Young-diagram inequalities for an SU(3) strip with three sites, one triangle and one pendant site per cell

For each n ∈ ℤ, the sites aₙ, bₙ and cₙ have three states (colours), P swaps two sites, and

H = Σₙ [2 [P(aₙ, bₙ) + P(aₙ, aₙ₊₁)] + P(aₙ, cₙ) + P(cₙ, aₙ₊₁)].

Bound the ground-state energy per cell, e, in exact rationals.

Bounds and percentage ranges are rounded outwards (lower ends down, upper ends up), but values after ≈ are rounded to the nearest. The gap and percentages come from the printed bounds.

Averaged over n, let x = ⟨P(aₙ, bₙ)⟩, y = ⟨P(aₙ, cₙ) + P(cₙ, aₙ₊₁)⟩/2 and z = ⟨P(aₙ, aₙ₊₁)⟩, so that e = 2x + 2y + 2z. A block here is two groups of sites, with one coupling inside each and one between them. The sum P(A) of all swaps in a group equals Σ(column − row) over the boxes of its Young diagram, which has at most three rows and is written by row lengths. The swaps across are P(A; B) = P(A ∪ B) − P(A) − P(B), and α⊗β → γ gives the diagrams of A, B and A ∪ B. A block's lowest level, averaged over its images under the lattice's symmetries, is a linear inequality on the means, and a linear program combines these.

Single bonds give x ≥ −1, y ≥ −1 and z ≥ −1, so e ≥ −2 − 2 − 2 = −6. Such blocks of three gain nothing in x, y and z alone.

Blocks of four sites:
- P(b₁, c₁, a₂; a₁) is least for [21]⊗[1] → [211], at −2 − 0 = −2, so x + y + z ≥ −2 (the last optimum had −3).
Then e = 2(x + y + z) ≥ −4. An optimal point is x = −2/3, y = −2/3, z = −2/3.

Blocks of five sites:
- P(c₁, b₂, c₂, a₃; a₂) is least for [22]⊗[1] → [221], at −2 − 0 = −2, tied with [31]⊗[1] → [311], so x + 2y + z ≥ −2 (was −8/3).
- P(a₁, c₁, b₂, a₃; a₂) is least for [22]⊗[1] → [221], at −2 − 0 = −2, tied with [31]⊗[1] → [311], so x + y + 2z ≥ −2 (was −8/3).
Then e = (2/3)x + (2/3)(x + 2y + z) + (2/3)(x + y + 2z) ≥ −2/3 − 4/3 − 4/3 = −10/3 ≈ −3.3333. An optimal point is x = −1, y = −1/3, z = −1/3.

Blocks of six sites:
- P(a₁, c₁, b₂, c₂, a₃; a₂) is least for [32]⊗[1] → [321], at 0 − 2 = −2, tied with [41]⊗[1] → [411], so x + 2y + 2z ≥ −2 (was −7/3).
Then e = x + (x + 2y + 2z) ≥ −1 − 2 = −3. An optimal point is x = −1, y = 0, z = −1/2.

All two-group blocks of up to six among seven consecutive sites (ordered a₁, b₁, c₁, a₂, …), with 13 unknowns, stay at −3.

From above, take products of antisymmetrized blocks. A swap is −1 inside one, and between blocks its mean is the chance of equal colours. Periods of 1, 2, 3 and 4 cells were searched.
- Single sites, repeated every two cells: give colour 1 to a₁, b₂, colour 2 to b₁, c₁, c₂ and colour 3 to a₂. Then x = 0, y = 0 and z = 0, so e ≤ 0.
- Pairs, repeated every cell: antisymmetrize a₁b₁ in colours {1, 2}; give colour 3 to c₁. Then x = −1, y = 0 and z = 1/2, so e ≤ −1.
- Up to three sites, repeated every cell: antisymmetrize a₁b₁c₁ in a singlet. Then x = −1, y = (1/3 − 1)/2 = −1/3 and z = 1/3, so e ≤ −2.

Numerically, weighted clusters of 9 sites certify e ≥ −2.617 (1 s for the best cluster tried), and a matrix-product state of bond dimension 32 certifies e ≤ −2.468 (4 s). The gap between the rational bounds −3 and −2 is 1.00, about 22% of the best upper bound's depth below the infinite-temperature energy of 2. By the numerical bounds, the rational lower bound's own error is 38 to 54% of that gap.

The matrix-product state has x = −0.754, y = −0.429 and z = −0.051 (uncertified). Its excess over −3, which includes its own error, is the sum of each inequality's slack times its multiplier:

inequality | slack | multiplier | product
x ≥ −1 | 0.246 | 1 | 0.246
x + 2y + 2z ≥ −2 | 0.286 | 1 | 0.286

These products, from the rounded means, add up to 0.532.

With coupling J on the x and z bonds, e = Jx + 2y + Jz. Other blocks then matter too:
- P(a₁, c₁, c₂, a₃; a₂) is least for [22]⊗[1] → [221], at −2 − 0 = −2, tied with [31]⊗[1] → [311], so y + z ≥ −1.
- 2P(a₁, a₂; c₁) − P(a₁, a₂) is least for [11]⊗[1] → [111], at 2(−3 + 1) − (−1) = −3, tied with [2]⊗[1] → [21], so 4y − z ≥ −3.

J | optimal x, y, z | e ≥
0 to 1/3 | 0, −4/5, −1/5 | −8/5 − (1/5)J
1/3 to 1 | −1/2, −3/4, 0 | −3/2 − (1/2)J
1 to 2 | −1, −1/2, 0 | −1 − J
2 to 4 | −1, 0, −1/2 | −(3/2)J